A copper complex with 7 nuclei, in a field

An electron spin 1/2 has H = 500 Sᶻ + Σ A S·I (model values, MHz) with 1 × ⁶³Cu (I = 3/2, A = 60), 1 × ³¹P (I = 1/2, A = 50), 4 × ¹H (I = 1/2, A = 6) and 1 × ¹⁴N (I = 1, A = 3). Bound the lowest energy E at M = Sᶻ + Σ Iᶻ = −7/2, 1/2 and 7/2.

Bounds are rounded outwards (lower ones down, upper ones up), and the pieces' minima and the coefficients in Hψ/ψ are rounded down. Gains and percentages come from the printed bounds.

A star of bonds has no sign problem, so by Perron–Frobenius each group's total spin K is maximal in the lowest state, K = (3/2, 1/2, 2, 1). Give each a piece A S·K + βSᶻ − μm, with m = Sᶻ + Kᶻ. These sum to H − μM if Σβ = 500 + 3μ, and then E ≥ μM + the sum of their minima. Their lower Breit–Rabi levels are −A/4 − μm − ½√(A²(K+½)² + 2Aβm + β²), or AK/2 ± β/2 − μm in the stretched states m = ±(K+½). With μ = 0, β = (288, 168, 31, 13) gives E ≥ −196.593 − 100.142 − 22.381 − 8.304 = −327.42 at every M.

Barta's bound is E ≥ min Hψ/ψ for any ψ > 0, with the off-diagonal elements made negative. View a group as 2K qubits with n up, and take ψ = Π zⁿ. To the diagonal energy, flip-flops add −Σ|A|z(2K − n)/2 with the electron up, and −Σ|A|n/(2z) with it down.

M = −7/2. The basis state Sᶻ = −1/2, Kᶻ = (1/2, −1/2, −2, −1) gives E ≤ −(500 + 60×1/2 − 50×1/2 − 6×2 − 3×1)/2 = −245. With μ = −31 the minima are:
  A = 60, β = 354.3, at m = −1: −15 − 31 − ½√(120² − 42516 + 354.3²) ≥ −202.055
  A = 50, β = 98.2, at m = −1 (stretched): 12.5 − 49.1 − 31 ≥ −67.600
  A = 6, β = −17.7, at m = −5/2 (stretched): 6 + 8.85 − 77.5 ≥ −62.650
  A = 3, β = −27.8, at m = −3/2 (stretched): 1.5 + 13.9 − 46.5 ≥ −31.100
So E ≥ −202.055 − 67.600 − 62.650 − 31.100 + 108.5 = −254.905. With z = (4.35, 2.1, 0.0885, 0.0424), Hψ/ψ is at least:
  electron up, Σn = 1: −260.19 + 160.5n₁ + 77.5n₂ + 3.265n₃ + 1.563n₄, least at (0, 0, 0, 1): −258.627
  electron down, Σn = 2: −185 − 36.897n₁ − 36.905n₂ − 36.899n₃ − 36.878n₄, least at (0, 1, 1, 0): −258.804
So E ≥ −258.804 by Barta. Diagonalizing 13 states certifies [−254.1657, −254.1656], with ⟨Kᶻ⟩ ≈ (0.31, −0.33, −2.00, −1.00).

M = 1/2. The basis state Sᶻ = −1/2, Kᶻ = (3/2, 1/2, 0, −1) gives E ≤ −(500 + 60×3/2 + 50×1/2 − 3×1)/2 = −306. With μ = −3 the minima are:
  A = 60, β = 276, at m = 1: −15 + 3 − ½√(120² + 33120 + 276²) ≥ −187.853
  A = 50, β = 161, at m = 0: −12.5 − ½√(50² + 161²) ≥ −96.793
  A = 6, β = 51, at m = −1/2: −1.5 − 1.5 − ½√(15² − 306 + 51²) ≥ −28.100
  A = 3, β = 3, at m = −3/2 (stretched): 1.5 − 1.5 − 4.5 ≥ −4.500
So E ≥ −187.853 − 96.793 − 28.100 − 4.500 − 1.5 = −318.746. With z = (4.4, 4.4, 6.3, 1), Hψ/ψ is at least:
  electron up, Σn = 5: −399.6 + 162n₁ + 135n₂ + 21.9n₃ + 3n₄, least at (0, 0, 3, 2): −327.9
  electron down, Σn = 6: −185 − 36.819n₁ − 30.682n₂ − 3.477n₃ − 3n₄, least at (3, 1, 2, 0): −333.093
So E ≥ −333.093 by Barta. Diagonalizing 42 states certifies [−311.7612, −311.7611], with ⟨Kᶻ⟩ ≈ (1.49, 0.50, 0.0004, −1.00).

M = 7/2. The basis state Sᶻ = −1/2, Kᶻ = (3/2, 1/2, 2, 0) gives E ≤ −(500 + 60×3/2 + 50×1/2 + 6×2)/2 = −313.5. With μ = −1.45 the minima are:
  A = 60, β = 283.65, at m = 1: −15 + 1.45 − ½√(120² + 34038 + 283.65²) ≥ −193.060
  A = 50, β = 165, at m = 0: −12.5 − ½√(50² + 165²) ≥ −98.705
  A = 6, β = 31, at m = 3/2: −1.5 + 2.175 − ½√(15² + 558 + 31²) ≥ −20.206
  A = 3, β = 16, at m = −1/2: −0.75 − 0.725 − ½√(4.5² − 48 + 16²) ≥ −9.029
So E ≥ −193.060 − 98.705 − 20.206 − 9.029 − 5.075 = −326.075. With z = (9.668, 11.8, 105.7, 212.3), Hψ/ψ is at least:
  electron up, Σn = 8: −2885.42 + 320.04n₁ + 320n₂ + 320.1n₃ + 319.95n₄, least at (3, 1, 2, 2): −325.2
  electron down, Σn = 9: −185 − 33.104n₁ − 27.119n₂ − 3.029n₃ − 1.508n₄, least at (3, 1, 4, 1): −325.055
So E ≥ −325.2 by Barta. Diagonalizing 13 states certifies [−319.0759, −319.0758], with ⟨Kᶻ⟩ ≈ (1.49, 0.50, 2.00, 0.0004).

Each bound's distance from the upper end of E's enclosure, relative to that end's gain below the basis state. The last two bounds optimize a log ψ that is quadratic in the n's:
M | gain | pieces | Barta | quadratic, lower | quadratic, upper
−7/2 | 9.1656 | 8.1% | 51% | −254.1657 (<0.01%) | −254.1656 (<0.01%)
1/2 | 5.7611 | 121% | 370% | −312.20 (7.6%) | −311.7610 (<0.01%)
7/2 | 5.5758 | 126% | 110% | −319.0760 (<0.01%) | −319.0758 (<0.01%)